3-state Potts model on the triangular bilayer, with J₁, J₁′, J₂ and J₃

The infinite triangular bilayer consists of the integer points (x, y, z) with z = 0 or 1, with metric R² = x² + xy + y² + z². Each site has one of 3 colours s, and H = Σ J δ(sᵢ, sⱼ), counting each pair once, with couplings labelled by symmetry class.

class | R² | example | pairs per site
1 | 1 | (0,0,0) to (1,0,0), Δz = 0 | 3
1′ | 1 | (0,0,0) to (0,0,1), Δz = ±1 | 1/2
2 | 2 | (0,0,0) to (1,0,1) | 3
3 | 3 | (0,0,0) to (1,1,0) | 3

Bound the ground-state energy per site, E₀, for (J₁, J₁′, J₂, J₃) = (2, 1, −1, 1), (4, −1, −2, −2), (−5, 2, 5, 3) and (10, −7, −3, 2).

With spatial averages P = ⟨δ(sᵢ, sⱼ)⟩, the energy per site is E = 3J₁P₁ + (1/2)J₁′P₁′ + 3J₂P₂ + 3J₃P₃. An inequality that holds in every state of a small cluster can be averaged over all the cluster's symmetry images. That makes it a linear constraint on these moments in any configuration, periodic or not. Below, a, b, c, … are the values on a cluster's sites, in order, and brackets give the classes of their pairs. Each step adds a constraint that the last optimum violates, and minimizes E again. The steps were picked from a wider search, with the final certificate known.

For (2, 1, −1, 1), E = 6P₁ + (1/2)P₁′ − 3P₂ + 3P₃. Term by term, E ≥ −3 at the moments (P₁, P₁′, P₂, P₃) = (0, 0, 1, 0).
On the triangle a (0,0,0), b (0,1,0), c (1,0,1) [ab in class 1; ac, bc in 2], weights 1, 1, −1 give ⟨Σ N²⟩ = 3 + 2P₁ − 4P₂ ≥ 1, or L₁ = 1 + P₁ − 2P₂ ≥ 0. Here N is the total weight of the sites of one colour, and 3 integers with a given sum have the least Σ N² when as equal as possible. It was −1 at the last optimum; now linear programming gives E ≥ −3/2 at (0, 0, 1/2, 0).
On the centred triangle a (1,−1,0), b (−1,0,0), c (0,0,0), d (0,1,0) [ac, bc, cd in 1; ab, ad, bd in 3], unit weights give ⟨Σ N²⟩ = 4 + 6P₁ + 6P₃ ≥ 4+1+1, or L₂ = −1 + 3P₁ + 3P₃ ≥ 0. It was −1; now E ≥ −1/2 at (0, 0, 1/2, 1/3).
On the rhombus a (0,0,0), b (1,0,0), c (0,1,0), d (1,1,0) [ab, ac, bc, bd, cd in 1; ad in 3], unit weights give ⟨Σ N²⟩ = 4 + 10P₁ + 2P₃ ≥ 4+1+1, or L₃ = −1 + 5P₁ + P₃ ≥ 0. It was −2/3; now E ≥ −1/4 at (1/6, 0, 7/12, 1/6).
On the tetrahedron a (0,0,0), b (0,1,0), c (1,1,0), d (1,0,1) [ab, bc in 1; ad, bd, cd in 2; ac in 3], weights 1, 1, 1, −1 give ⟨Σ N²⟩ = 4 + 4P₁ − 6P₂ + 2P₃ ≥ 1+1, or L₄ = 1 + 2P₁ − 3P₂ + P₃ ≥ 0. It was −1/4; now E ≥ 0 at (1/6, 0, 1/2, 1/6).
The certificate is E = (1/2)L₂ + (1/2)L₃ + L₄ + (1/2)P₁′, in which no term is negative. From above, a search of periodic cells suggests colour 1 at (0,0,0), (1,1,1); colour 2 at (0,1,0), (1,0,1); otherwise colour 3, with periods (2,0,0), (0,2,0) (8-site cell). Per cell 4 of 24, 0 of 4, 12 of 24 and 4 of 24 pairs are alike, which matches the optimum, so E₀ = 0.
Relative to the ordering energy (a uniformly random configuration’s energy minus this one’s), 13/6, the gap went 138%, 69%, 23%, 12%, 0, and dropping one constraint reopens it to 9.2% (L₂), 15% (L₃) or 12% (L₄). For general couplings the multipliers are (J₂ + 5J₃ − J₁)/4 on L₂, (3J₁ + J₂ − 3J₃)/4 on L₃, −J₂ on L₄ and J₁′/2 on P₁′. Varying J₃ alone, the proof holds for 3/5 ≤ J₃ ≤ 5/3.

For (4, −1, −2, −2), E = 12P₁ − (1/2)P₁′ − 6P₂ − 6P₃. With L₁ to L₄, E ≥ −19/2 at (0, 1, 1/2, 1).
On (0,0,0), (1,0,0), (0,0,1) [ab in 1; ac in 1′; bc in 2], weights 1, 1, −1 give ⟨Σ N²⟩ = 3 + 2P₁ − 2P₁′ − 2P₂ ≥ 1, or L₅ = 1 + P₁ − P₁′ − P₂ ≥ 0. It was −1/2; now E ≥ −37/4 at (0, 1/2, 1/2, 1).
On the tetrahedron a (0,0,0), b (1,0,0), c (0,1,0), d (0,0,1) [ab, ac, bc in 1; ad in 1′; bd, cd in 2], weights 1, 1, 1, −1 give ⟨Σ N²⟩ = 4 + 6P₁ − 2P₁′ − 4P₂ ≥ 1+1, or L₆ = 1 + 3P₁ − P₁′ − 2P₂ ≥ 0. It was −1/2; now E ≥ −9 at (0, 0, 1/2, 1).
The certificate is E + 9 = (5/2)L₁ + (1/2)L₆ + 8P₁ + 6(1 − P₃). Take colour 1 where x − y − z ≡ 0 mod 3; colour 2 for 2; otherwise colour 3 (6-site cell). Per cell 0 of 18, 0 of 3, 9 of 18 and 18 of 18 pairs are alike, which matches the optimum, so E₀ = −9.
Relative to the ordering energy, −1/6 + 9 = 53/6, the gap went 5.7%, 2.8%, 0, and dropping one constraint reopens it to 2.8% (L₆). Dropping just L₁ costs nothing. The simpler choice of colour 1 everywhere has moments (1, 1, 1, 1), so the certificate's nonzero terms are L₆ = 1 and P₁ = 1, and it lies (1/2)·1 + 8·1 = 17/2 above the lower bound.

For (−5, 2, 5, 3), E = −15P₁ + P₁′ + 15P₂ + 9P₃. With L₁ to L₆, E ≥ −15 at (1, 0, 0, 0).
On (0,0,0), (1,0,0), (1,1,0) [ab, bc in 1; ac in 3], weights 1, −1, 1 give ⟨Σ N²⟩ = 3 − 4P₁ + 2P₃ ≥ 1, or L₇ = 1 − 2P₁ + P₃ ≥ 0. It was −1; now E ≥ −15/2 at (1/2, 0, 0, 0).
On the tetrahedron a (0,0,0), b (1,1,0), c (1,0,1), d (0,1,1) [cd in 1; ac, ad, bc, bd in 2; ab in 3], unit weights give ⟨Σ N²⟩ = 4 + 2P₁ + 8P₂ + 2P₃ ≥ 4+1+1, or L₈ = −1 + P₁ + 4P₂ + P₃ ≥ 0. It was −1/2; now E ≥ −7 at (2/3, 0, 0, 1/3).
The certificate is E + 7 = 8L₇ + L₈ + P₁′ + 11P₂. Take colour 1 where y + 3z ≡ 0, 1 mod 6; colour 2 for 4, 5; otherwise colour 3 (12-site cell). Per cell 24 of 36, 0 of 6, 0 of 36 and 12 of 36 pairs are alike, which matches the optimum, so E₀ = −7.
Relative to the ordering energy, 10/3 + 7 = 31/3, the gap went 77%, 4.8%, 0, and dropping one constraint reopens it to 77% (L₇) or 4.8% (L₈). For general couplings the multipliers are J₃ − J₁ on L₇, J₁ + 2J₃ on L₈, J₁′/2 on P₁′ and 3J₂ − 4J₁ − 8J₃ on P₂. Varying J₃ alone, the proof holds for 5/2 ≤ J₃ ≤ 35/8. Below 5/2 the structure is beaten by colour 1 where z ≡ 1 mod 2; otherwise colour 2 (2-site cell), with moments (1, 0, 0, 1).

For (10, −7, −3, 2), E = 30P₁ − (7/2)P₁′ − 9P₂ + 6P₃. With L₁ to L₈, E ≥ −1/4 at (1/6, 1/2, 1/2, 1/6).
On the tetrahedron a (−1,0,0), b (0,0,0), c (0,1,0), d (1,−1,1) [ab, bc in 1; bd in 2; ac in 3; ad, cd in a further class 4′, with R² = 4], unit weights give ⟨Σ N²⟩ = 4 + 4P₁ + 2P₂ + 2P₃ + 4P₄′ ≥ 4+1+1, or −1 + 2P₁ + P₂ + P₃ + 2P₄′ ≥ 0. On a (0,0,0), b (1,0,0), c (0,1,0), d (1,1,0), e (0,0,1), f (1,0,1), g (0,1,1) [ab, ac, bc, bd, cd, ef, eg, fg in 1; ae, bf, cg in 1′; af, ag, be, bg, ce, cf, df, dg in 2; ad in 3; de in 4′], weights 1, 1, 1, 1, −1, −1, −1 give ⟨Σ N²⟩ = 7 + 16P₁ − 6P₁′ − 16P₂ + 2P₃ − 2P₄′ ≥ 1, or 3 + 8P₁ − 3P₁′ − 8P₂ + P₃ − P₄′ ≥ 0. Adding these two with weights 1 and 2 cancels P₄′ and leaves L₉ = 5 + 18P₁ − 6P₁′ − 15P₂ + 3P₃ ≥ 0. It was −2; now E ≥ 11/12 at (1/6, 1/6, 1/2, 1/6).
On a (2,−1,0), b (0,0,0), c (1,0,0), d (0,1,0), e (1,1,0), f (0,0,1), g (1,0,1), k (0,1,1), l (1,1,1), with [ab] for δ(a, b), add these lines, whose means follow the arrows:
  3([bc] + [bd] + [cd] + [ce] + [de] + [gk]) + 2([fg] + [fk] + [gl] + [kl]) + [ac] → 27P₁
  −([bf] + [el]) − 2[cg] − 4[dk] → −8P₁′
  [ag] − ([cf] + [cl]) − 2([bg] + [df] + [dl] + [eg]) − 3([bk] + [ck] + [dg] + [ek]) → −21P₂
  3[be] + [ab] + [ae] + [fl] → 6P₃
  [af] + [al] − ([bl] + [ef]) → 0, in class 4′
Over 3⁹ states the least sum is −6, so L₁₀ = 6 + 27P₁ − 8P₁′ − 21P₂ + 6P₃ ≥ 0. It was −1/3; now E ≥ 1 at (1/9, 0, 5/9, 4/9).
The certificate is E − 1 = (15/4)L₃ + (1/4)L₉ + (1/4)L₁₀. Take colour 1 at (0,0,0), (0,0,1); colour 2 at (1,0,0), (1,0,1); otherwise colour 3, with periods (2,0,0), (0,2,0) (8-site cell). Per cell 4 of 24, 4 of 4, 4 of 24 and 4 of 24 pairs are alike, and the moments are (1/6, 1, 1/6, 1/6), so E₀ = 1.
Relative to the ordering energy, 47/6 − 1 = 41/6, the gap went 18%, 1.2%, 0, and dropping one constraint reopens it to 36% (L₃), 1.2% (L₉) or 1.2% (L₁₀). The simpler choice of colour 1 where x − y − z ≡ 0 mod 3; colour 2 for 2; otherwise colour 3 (6-site cell) has moments (0, 0, 1/2, 1), so the certificate's nonzero terms are L₉ = 1/2 and L₁₀ = 3/2, and it lies (1/4)·(1/2) + (1/4)·(3/2) = 1/2 above the lower bound.

The searches whose results were kept took 0.4 s.